Temple's bound as a function of the coupling for a hindered plane rotor

(a) A plane rotor has H = −d²/dθ² + V with V = gP and P = 4 cos θ + cos 2θ, on 2π-periodic functions and in units of its rotational constant. E₀ is its lowest energy among states odd in θ. Enclose E₀ by explicit functions of a small g ≥ 0.
(b) As in (a), with P = 2 cos θ + cos 2θ.

Bounds are rounded outwards (lower ones down, upper ones up). Percentage gaps come from the rounded numbers as printed.

(a) Writing ψ = f(θ) sin θ turns H into −∇² + V on f, where ∇²f = f″ + 2f′ cot θ, with weight sin²θ, and V gains the constant 1. Put c = cos θ ∈ [−1, 1].

At g = 0, φ = 1 has energy 1 and the next level is 4. As
  P + 3 = 2c² + 4c + 2 = 2(c + 1)² ≥ 0
the next level stays at or above 4 − 3g. Averaging over the normalized measure, ⟨cⁿ⁺²⟩/⟨cⁿ⟩ = (n + 1)/(n + 4) and odd moments vanish, so ⟨c²⟩ = 1/4, ⟨c⁴⟩ = 1/8, ⟨c⁶⟩ = 5/64 and ⟨c⁸⟩ = 7/128. Then
  ⟨P⟩ = ⟨2c² + 4c − 1⟩ = 1/2 − 1 = −1/2
  ⟨P²⟩ = ⟨4c⁴ + 16c³ + 12c² − 8c + 1⟩ = 1/2 + 3 + 1 = 9/2
so for g < 6/5, Temple's inequality puts E₀ between η = 1 − g/2 and η − (17/4)g²/(3 − 5g/2).

The state f = (1 + gh)φ with h = −c²/4 − 4c/3 + 1/16 has ⟨h⟩ = 0 and cancels the first order, leaving (H − η)f = g²Rφ with R = (P + 1/2)h = −c⁴/2 − 11c³/3 − 61c²/12 + 11c/12 − 1/32. Here
  ⟨h²⟩ = ⟨c⁴/16 + 2c³/3 + 503c²/288 − c/6 + 1/256⟩ = 1/128 + 503/1152 + 1/256 = 1033/2304
  ⟨R⟩ = ⟨−c⁴/2 − 11c³/3 − 61c²/12 + 11c/12 − 1/32⟩ = −1/16 − 61/48 − 1/32 = −131/96
  ⟨hR⟩ = ⟨c⁶/8 + 19c⁵/12 + 1765c⁴/288 + 455c³/72 − 1765c²/1152 + 19c/192 − 1/512⟩ = 5/512 + 1765/2304 − 1765/4608 − 1/512 = 1801/4608
  ⟨R²⟩ = ⟨c⁸/4 + 11c⁷/3 + 667c⁶/36 + 1309c⁵/36 + 5515c⁴/288 − 1309c³/144 + 667c²/576 − 11c/192 + 1/1024⟩ = 7/512 + 3335/2304 + 5515/2304 + 667/2304 + 1/1024 = 38203/9216
So the squared norm is N = 1 + 1033g²/2304, and the form of H − η is q = 1801g³/4608 − 131g²/96. With Δ = 3 − 5g/2, Temple's inequality reads (Δq − g⁴⟨R²⟩)/(ΔN − q) ≤ E₀ − η ≤ q/N while ΔN > q, that is
  (−131g²/32 + 2347g³/512 − 1967g⁴/384)/(3 − 5g/2 + 2081g²/768 − 387g³/256) ≤ E₀ − η ≤ (1801g³/4608 − 131g²/96)/(1 + 1033g²/2304)
Both sides start with the second-order term −131g²/96.

At three couplings, the last bounds on E₀ and their gap as a share of the second-order term are
g | lower | upper | numerical (uncertified) | size of that term | gap
1/9 | 0.928090 | 0.928224 | 0.928173 | 0.0168 | 0.80%
1/3 | 0.6889 | 0.7027 | 0.6985 | 0.152 | 9.1%
1/2 | 0.405 | 0.488 | 0.467 | 0.341 | 24%

(b) At g = 0, φ = 1 has energy 1 and the next level is 4. As
  P + 3/2 = 2c² + 2c + 1/2 = 2(c + 1/2)² ≥ 0
the next level stays at or above 4 − 3g/2. Averaging over the normalized measure, ⟨cⁿ⁺²⟩/⟨cⁿ⟩ = (n + 1)/(n + 4) and odd moments vanish, so ⟨c²⟩ = 1/4, ⟨c⁴⟩ = 1/8, ⟨c⁶⟩ = 5/64 and ⟨c⁸⟩ = 7/128. Then
  ⟨P⟩ = ⟨2c² + 2c − 1⟩ = 1/2 − 1 = −1/2
  ⟨P²⟩ = ⟨4c⁴ + 8c³ − 4c + 1⟩ = 1/2 + 1 = 3/2
so for g < 3, Temple's inequality puts E₀ between η = 1 − g/2 and η − (5/4)g²/(3 − g).

The state f = (1 + gh)φ with h = −c²/4 − 2c/3 + 1/16 has ⟨h⟩ = 0 and cancels the first order, leaving (H − η)f = g²Rφ with R = (P + 1/2)h = −c⁴/2 − 11c³/6 − 13c²/12 + 11c/24 − 1/32. Here
  ⟨h²⟩ = ⟨c⁴/16 + c³/3 + 119c²/288 − c/12 + 1/256⟩ = 1/128 + 119/1152 + 1/256 = 265/2304
  ⟨R⟩ = ⟨−c⁴/2 − 11c³/6 − 13c²/12 + 11c/24 − 1/32⟩ = −1/16 − 13/48 − 1/32 = −35/96
  ⟨hR⟩ = ⟨c⁶/8 + 19c⁵/24 + 421c⁴/288 + 71c³/144 − 421c²/1152 + 19c/384 − 1/512⟩ = 5/512 + 421/2304 − 421/4608 − 1/512 = 457/4608
  ⟨R²⟩ = ⟨c⁸/4 + 11c⁷/6 + 40c⁶/9 + 253c⁵/72 − 137c⁴/288 − 253c³/288 + 5c²/18 − 11c/384 + 1/1024⟩ = 7/512 + 25/72 − 137/2304 + 5/72 + 1/1024 = 3427/9216
So the squared norm is N = 1 + 265g²/2304, and the form of H − η is q = 457g³/4608 − 35g²/96. With Δ = 3 − g, Temple's inequality reads (Δq − g⁴⟨R²⟩)/(ΔN − q) ≤ E₀ − η ≤ q/N while ΔN > q, that is
  (−35g²/32 + 339g³/512 − 1447g⁴/3072)/(3 − g + 545g²/768 − 329g³/1536) ≤ E₀ − η ≤ (457g³/4608 − 35g²/96)/(1 + 265g²/2304)
Both sides start with the second-order term −35g²/96.

At three couplings, the last bounds on E₀ and their gap as a share of the second-order term are
g | lower | upper | numerical (uncertified) | size of that term | gap
1/3 | 0.79577 | 0.79697 | 0.79648 | 0.0405 | 3.0%
2/3 | 0.5185 | 0.5405 | 0.5330 | 0.162 | 14%
3/2 | −0.85 | −0.13 | −0.29 | 0.820 | 88%